Cutting planes from counting electrons and coupling spins: four empty orbitals and three lone pairs of AlN²⁺ at 3.95 Å

AlN²⁺, with its nuclei 3.95 Å apart along z. We keep 6 electrons in 7 localized RHF/cc-pVTZ orbitals, and freeze the other 12. Filled in the mean field: 1 = s(N), 2 = s(Al), 3 = px(N). Empty: 4 = py(Al), 5 = px(Al), 6 = pz(Al), 7 = pz(N).

H = Σ h_pq E_pq + ½ Σ (pq|rs)(E_pq E_rs − δ_qr E_ps), where E_pq = a_p†a_q + b_p†b_q, and a and b annihilate up and down electrons. Our bounds are for this finite model, defined by these rounded integrals, with h_pq = h_qp, (pq|rs) = (qp|rs) = (rs|pq) and all others zero. All energies are in millihartree.
h11 = −3900, h22 = −1744, h33 = −3456, h44 = −1408, h55 = −1409, h66 = −1460, h77 = −3391, h12 = −7, h16 = 32, h17 = 32, h26 = −117, h27 = 175, h35 = 13, h67 = −8
(11|11) = 726, (11|22) = 146, (11|33) = 719, (11|44) = 129, (11|55) = 129, (11|66) = 139, (11|77) = 695, (22|22) = 367, (22|33) = 144, (22|44) = 319, (22|55) = 319, (22|66) = 320, (22|77) = 150, (33|33) = 766, (33|44) = 128, (33|55) = 128, (33|66) = 137, (33|77) = 667, (44|44) = 312, (44|55) = 277, (44|66) = 278, (44|77) = 132, (55|55) = 312, (55|66) = 278, (55|77) = 132, (66|66) = 316, (66|77) = 143, (77|77) = 718
(12|12) = 1, (13|13) = 148, (17|17) = 141, (24|24) = 65, (25|25) = 65, (26|26) = 69, (27|27) = 9, (37|37) = 38, (45|45) = 18, (46|46) = 18, (47|47) = 1, (56|56) = 18, (57|57) = 1, (67|67) = 1
(11|16) = −12, (11|17) = −3, (11|26) = 28, (11|27) = −56, (11|35) = −5, (11|67) = 7, (22|16) = 1, (22|17) = −14, (22|26) = 7, (22|27) = 25, (22|35) = 1, (22|67) = 3, (33|12) = −1, (33|16) = −12, (33|26) = 27, (33|27) = −53, (33|35) = −5, (33|67) = 7, (44|16) = 1, (44|17) = −12, (44|26) = −4, (44|27) = 21, (44|67) = 1, (55|16) = 1, (55|17) = −12, (55|26) = −4, (55|27) = 21, (55|35) = 1, (55|67) = 1, (66|12) = 1, (66|16) = 1, (66|17) = −15, (66|26) = −14, (66|27) = 19, (66|35) = 1, (77|12) = −1, (77|16) = −11, (77|17) = 3, (77|26) = 29, (77|27) = −58, (77|35) = −4, (77|67) = 7
(12|17) = −14, (12|26) = 1, (13|15) = −1, (13|23) = −1, (13|25) = 3, (13|36) = −3, (13|37) = 1, (13|56) = 1, (16|17) = 2, (16|27) = 1, (17|26) = −5, (17|27) = −1, (17|67) = −2, (23|37) = −4, (24|46) = −4, (24|47) = 8, (25|37) = −1, (25|56) = −4, (25|57) = 8, (26|27) = −2, (26|67) = 6

How far can a lower bound on the energy E of the lowest singlet be raised by linear inequalities that can be derived by hand, with no new matrix conditions? The variational 2-RDM (two-electron reduced density matrix) lower bound, or bootstrap, is a semidefinite program. Its unknowns are the one- and two-body moments (expectation values), and it minimizes ⟨H⟩ under conditions that the true state meets. The moments that it finds, the minimizer, need not be those of any state. They can be taken real, and averaged over spin rotations and the changes of orbitals' signs that leave H unchanged. We start with the sum rules ⟨N⟩ = 6, ⟨E_pq N⟩ = 6⟨E_pq⟩ and ⟨S²⟩ = 0, and with ⟨O†O⟩ ≥ 0 for every O that removes two electrons (the P condition), adds two (Q) or moves one (G). At each step we try several further conditions, and keep the cheapest that gains at least three quarters as much as the best.

For orbital 1, say, n1 = E11, m1 = 2 − n1, q1 = n1 − 1, S1 is its spin, and z1, s1 and d1 project on zero, single and double occupation. A configuration lists the number of electrons in each orbital. The upper bound comes from a trial state, here the lowest singlet eigenvector, at −12664.118. Its main configurations, with their weights rounded down, are 2220000 50.6%, 2200002 44.5%, 2020020 0.92%, 2000022 0.77%, 2020200 0.73%, 2022000 0.72%. Numbers are computed in floating point unless they are called proved. Proved bounds are rounded outwards. Unproved energies and gains can be off by 1 in their last digit, as we round them so that they add up. Working uses the printed numbers, an expectation value given without working uses the unrounded moments, and a 0 may be a small number rounded.

Step 1. P, Q and G give −12683.087, which leaves a gap of 18.969. We show a few of the moments, rounded, in units of 10⁻³. We mostly pick ones that differ a lot from the trial state's, or that a test below depends on.
moment | meaning | trial state | minimizer
m2 | holes in s(Al) | 92 | 438
q3 | excess electrons in px(N) | 65 | −165
q7 | excess electrons in pz(N) | −65 | 416
s3 | px(N) singly occupied | 0 | 347
S2·S3 | spin correlation of s(Al) and px(N) | 0 | −216
E72 | an electron from s(Al) to pz(N) | 32 | −45
E31² | a pair from s(N) to px(N) | 3 | −37
Against the trial state, the minimizer changes the terms of H that move no electrons by −26.47. Among the others, it saves most on moving an electron from s(Al) to pz(N) (−7.40), then a pair from s(N) to px(N) (−5.93).

To find the numbered tests, we scan thousands of simple inequalities at the minimizer, and pick a few that it breaks, favouring short ones with a large estimated gain.

(1) Let F be the part of H on s(Al), px(N) and pz(N), with the mean field of electrons outside (2 in orbital 1), which makes h22 = −1453, h33 = −2166, h77 = −2142, h23 = 0, h27 = 77 and h37 = 0.
Diagonalizing it for each number of electrons and spin that can occur there, and rounding down to eighths, shows that F is at least: (0, 0) 0, (1, ½) −2166, (2, 0) −3607.375, (2, 1) −3682.875, (3, ½) −4847.875, (3, 3/2) −4847, (4, 0) −5564.25, (4, 1) −5639.5, (5, ½) −6105, (6, 0) −5921.
With X = n2 + n3 + n7 − 4 and T = S2 + S3 + S7, it follows that F ≥ L = −5565.375 − 629 X + 175 X² − 116 T². This is a subsystem constraint.
As plain numbers, the minimizer has ⟨F⟩ = −5421.8, ⟨X⟩ = −0.1878, ⟨X²⟩ = 0.3025 and ⟨T²⟩ = 0.0591, so ⟨F − L⟩ = −5421.8 + 5565.375 + 629(−0.1878) − 175(0.3025) + 116(0.0591) ≈ −20.63, which is impossible. The trial state gives 1.57.

(2) An odd number of electrons in s(Al), px(N) and pz(N) leaves a net spin. With Y = m2 + q3 + q7 − 1 and T = S2 + S3 + S7, Y + 2Tz is odd, so its square is at least 1, and averaging over rotations gives 3Y² + 4T² ≥ 3.
⟨Y²⟩ = ⟨3 − m2 − 2 q3 − 2 q7 + 2 z2 − s3 − s7 + 2 m2q3 + 2 m2q7 + 2 q3q7⟩ = 3000 − 438 − 2(−165) − 2(416) + 2(36) − 347 − 118 + 2(−120) + 2(266) + 2(−726) = 507
⟨T²⟩ = ⟨¾ s2 + ¾ s3 + ¾ s7 + 2 S2·S3 + 2 S2·S7 + 2 S3·S7⟩ = ¾(367) + ¾(347) + ¾(118) + 2(−216) + 2(−59) + 2(−7) = 60
⟨3Y² + 4T² − 3⟩ = 3(507) + 4(60) − 3000 = −1239, which is impossible. The trial state gives 10.9.

(3) X = q3 + q7, the electrons in px(N) and pz(N) less 2, takes integer values, so X² ≥ X.
⟨X⟩ = ⟨q3 + q7⟩ = −165 + 416 = 251
⟨X²⟩ = ⟨2 − s3 − s7 + 2 q3q7⟩ = 2000 − 347 − 118 + 2(−726) = 83
⟨½X(X − 1)⟩ = ½(83) − ½(251) = −84, which is impossible. The trial state gives 1.4.

A condition's cost is its number of Lagrange multipliers: one for an equation or inequality, and r(r + 1)/2 for each spin block with r rows, which makes 3724 for P, Q and G. Its gain is the rise in the bound when we add it and solve again.
condition | cost | gain
(1) alone | 1 | 4.359
(2) alone | 1 | 12.962
(3) alone | 1 | 15.354
(1), (2) and (3) | 3 | 15.517
(3) for every choice of orbitals | 21 | 15.354
(2) for every choice of orbitals | 105 | 12.962
We keep (3) alone, and the gap falls to 3.615.

Step 2. The unit is now 10⁻⁴.
moment | meaning | trial state | minimizer
s3 | px(N) singly occupied | 0 | 2104
s7 | pz(N) singly occupied | 29 | 1570
m2n6 | holes in s(Al) times electrons in pz(Al) | 698 | 1013
S3·S7 | spin correlation of px(N) and pz(N) | 0 | −1092
E72 | an electron from s(Al) to pz(N) | 318 | −320

(4) X = q3 + q7 − m1, the electrons in s(N), px(N) and pz(N) less 4, takes integer values, so X² ≥ X.
⟨X⟩ = ⟨q3 + q7 − m1⟩ = −621 + 889 − 28 = 240
⟨X²⟩ = ⟨2 + m1 + 2 z1 − s3 − s7 − 2 m1q3 − 2 m1q7 + 2 q3q7⟩ = 20000 + 28 + 2(14) − 2104 − 1570 − 2(28) − 2(28) + 2(−8030) = 210
⟨½X(X − 1)⟩ = ½(210) − ½(240) = −15, which is impossible. The trial state gives 14.1. Mixing in 15/29.1 ≈ 52% of the trial state would repair it, so alone it can close at most that much of the gap.

(5) An odd number of electrons in py(Al), px(Al) and pz(Al) leaves a net spin. With Y = 2 m2 − n4 − n5 − n6 − 1 and T = S4 + S5 + S6, Y + 2Tz is odd, so 3Y² + 4T² ≥ 3.
⟨Y²⟩ = ⟨1 + 3 n4 + 3 n5 + 3 n6 + 8 z2 + 2 d4 + 2 d5 + 2 d6 − 4 m2n4 − 4 m2n5 − 4 m2n6 + 2 n4n5 + 2 n4n6 + 2 n5n6⟩ = 10000 + 3(339) + 3(353) + 3(603) + 8(490) + 2(167) + 2(168) + 2(209) − 4(658) − 4(686) − 4(1013) + 2(0) + 2(6) + 2(8) = 9493
⟨T²⟩ = ⟨¾ s4 + ¾ s5 + ¾ s6 + 2 S4·S5 + 2 S4·S6 + 2 S5·S6⟩ = ¾(6) + ¾(16) + ¾(185) + 2(0) + 2(1) + 2(1) ≈ 159
⟨3Y² + 4T² − 3⟩ = 3(9493) + 4(159) − 30000 = −885, which is impossible. The trial state gives 107.

condition | cost | gain
(4) alone | 1 | 0.201
(5) alone | 1 | 0.310
(2) alone | 1 | 0.163
(4) and (5) | 2 | 0.409
(4) for every choice of orbitals | 35 | 0.201
(2) for every choice of orbitals | 105 | 0.163
The last addition has cut the gain of (2) from 12.962 to 0.163. We keep (5) alone, and the gap falls to 3.305.

Step 3.
moment | meaning | trial state | minimizer
s3 | px(N) singly occupied | 0 | 2236
S3·S5 | spin correlation of px(N) and px(Al) | 0 | −44
S3·S6 | spin correlation of px(N) and pz(Al) | 0 | −184
S3·S7 | spin correlation of px(N) and pz(N) | 0 | −1320
E72 | an electron from s(Al) to pz(N) | 318 | −354

(6) The spin of px(N) can couple to pz(Al) only while that holds one electron, and S3·S6 is −¾ in a singlet and ¼ in a triplet. So S3·S6 ≥ −¾ s6.
⟨¾ s6 + S3·S6⟩ = ¾(175) + (−184) ≈ −53, which is impossible. The trial state gives 13.5. So alone it can close at most 53/66.5 ≈ 80% of the gap.

(7) The spin of px(Al) can't pair fully with s(Al) and px(N) at once. They have spin j ≤ 1, and its product with a spin ½ is at least −(j + 1)/2. So S5·(S2 + S3) ≥ −s5.
⟨s5 + S2·S5 + S3·S5⟩ = 18 + (−2) + (−44) = −28, which is impossible. The trial state gives 0.1.

(8) Let T = S3 + S5 + S6, the spin of px(N), px(Al) and pz(Al), and X = s3 − s5 − s6. If just 3 is singly occupied, X = 1 and a spin is left over, so T² ≥ ¾. Otherwise X ≤ 0. So T² ≥ ¾X.
⟨T² − ¾X⟩ = ⟨(3/2) s5 + (3/2) s6 + 2 S3·S5 + 2 S3·S6 + 2 S5·S6⟩ = (3/2)(18) + (3/2)(175) + 2(−44) + 2(−184) + 2(0) = −166.5, which is impossible. The trial state gives 27.1.

condition | cost | gain
(6) alone | 1 | 0.041
(7) alone | 1 | 0.024
(8) alone | 1 | 0.074
(4) alone | 1 | 0.099
(4) for every choice of orbitals | 35 | 0.099
(6) for every choice of orbitals | 42 | 0.101
(7) for every choice of orbitals | 105 | 0.042
(8) for every choice of orbitals | 105 | 0.101
We keep (4) alone, and the gap falls to 3.206.

Step 4.
moment | meaning | trial state | minimizer
s3 | px(N) singly occupied | 0 | 2256
S2·S7 | spin correlation of s(Al) and pz(N) | −15 | −191
S3·S6 | spin correlation of px(N) and pz(Al) | 0 | −173
S3·S7 | spin correlation of px(N) and pz(N) | 0 | −1349
E72 | an electron from s(Al) to pz(N) | 318 | −341
Against the trial state, the minimizer changes the terms of H that move no electrons by −0.44. Among the others, it saves most on moving an electron from s(Al) to pz(N) (−5.95), then an electron from pz(N) to pz(Al) (−2.24).

(9) An odd number of electrons in px(N) leaves a net spin. With Y = q3 and T = 2 S2 + S3 + 2 S7, Y + 2Tz is odd, so 3Y² + 4T² ≥ 3.
⟨Y²⟩ = ⟨1 − s3⟩ = 10000 − 2256 = 7744
⟨T²⟩ = ⟨3 s2 + ¾ s3 + 3 s7 + 4 S2·S3 + 8 S2·S7 + 4 S3·S7⟩ = 3(407) + ¾(2256) + 3(1938) + 4(−113) + 8(−191) + 4(−1349) = 1351
⟨3Y² + 4T² − 3⟩ = 3(7744) + 4(1351) − 30000 = −1364, which is impossible. The trial state gives 222.

(10) Let T = S3 + S4 + S6, the spin of px(N), py(Al) and pz(Al), and X = s3 − s4 − s6. If just 3 is singly occupied, X = 1 and a spin is left over, so T² ≥ ¾. Otherwise X ≤ 0. So T² ≥ ¾X.
⟨T² − ¾X⟩ = ⟨(3/2) s4 + (3/2) s6 + 2 S3·S4 + 2 S3·S6 + 2 S4·S6⟩ = (3/2)(8) + (3/2)(170) + 2(−21) + 2(−173) + 2(0) = −121, which is impossible. The trial state gives 26.9. So alone it can close at most 121/147.9 ≈ 82% of the gap.

A triangle inequality says that the probabilities of an occupation pattern on three spin orbitals and of its opposite have a nonnegative sum.
condition | cost | gain
(9) alone | 1 | 0.079
(10) alone | 1 | 0.049
(9) and (10) | 2 | 0.079
(6) for every choice of orbitals | 42 | 0.091
(9) for every choice of orbitals | 105 | 0.089
(10) for every choice of orbitals | 105 | 0.088
(8) for every choice of orbitals | 105 | 0.088
all triangle inequalities | 728 | 0.093
We keep (9) alone, and the gap falls to 3.127.

One more scan finds no promising inequality that differs much from the earlier tests, so we stop.

Erdahl's T1 condition is ⟨O†O + OO†⟩ ≥ 0 for any sum O of products of three annihilators. The three-body terms cancel. T2 is like T1, but for products of a creator followed by two annihilators. T2′ extends T2 by letting each of its two squares add its own single annihilators, on any of the same orbitals, to O.
These four additions cost 4, and close 84% of the gap. Leaving out each addition in turn would lose 0.000, 0.285, 0.087 and 0.079. So (3) could now be dropped. For comparison, P, Q and G would leave 10.963 with all of T1 at a cost of 6958, or 0.096 with all of T2′ at a cost of 74781. On top of all of T2′, our inequalities would add next to nothing.

For the conditions that we kept, the Lagrange multipliers write H as a constant plus terms with nonnegative expectation values (a sum-of-squares certificate, too long to print). Rounding them and the trial state, checking in exact arithmetic and rounding the result outwards proves −12667.245 ≤ E ≤ −12664.117.
Evaluating the certificate in the trial state shows where the remaining gap is, rounded so as to add up: 0.555 in P, 0.825 in Q, 1.306 in G, 0.011 in (3), 0.083 in (5), 0.323 in (4) and 0.024 in (9).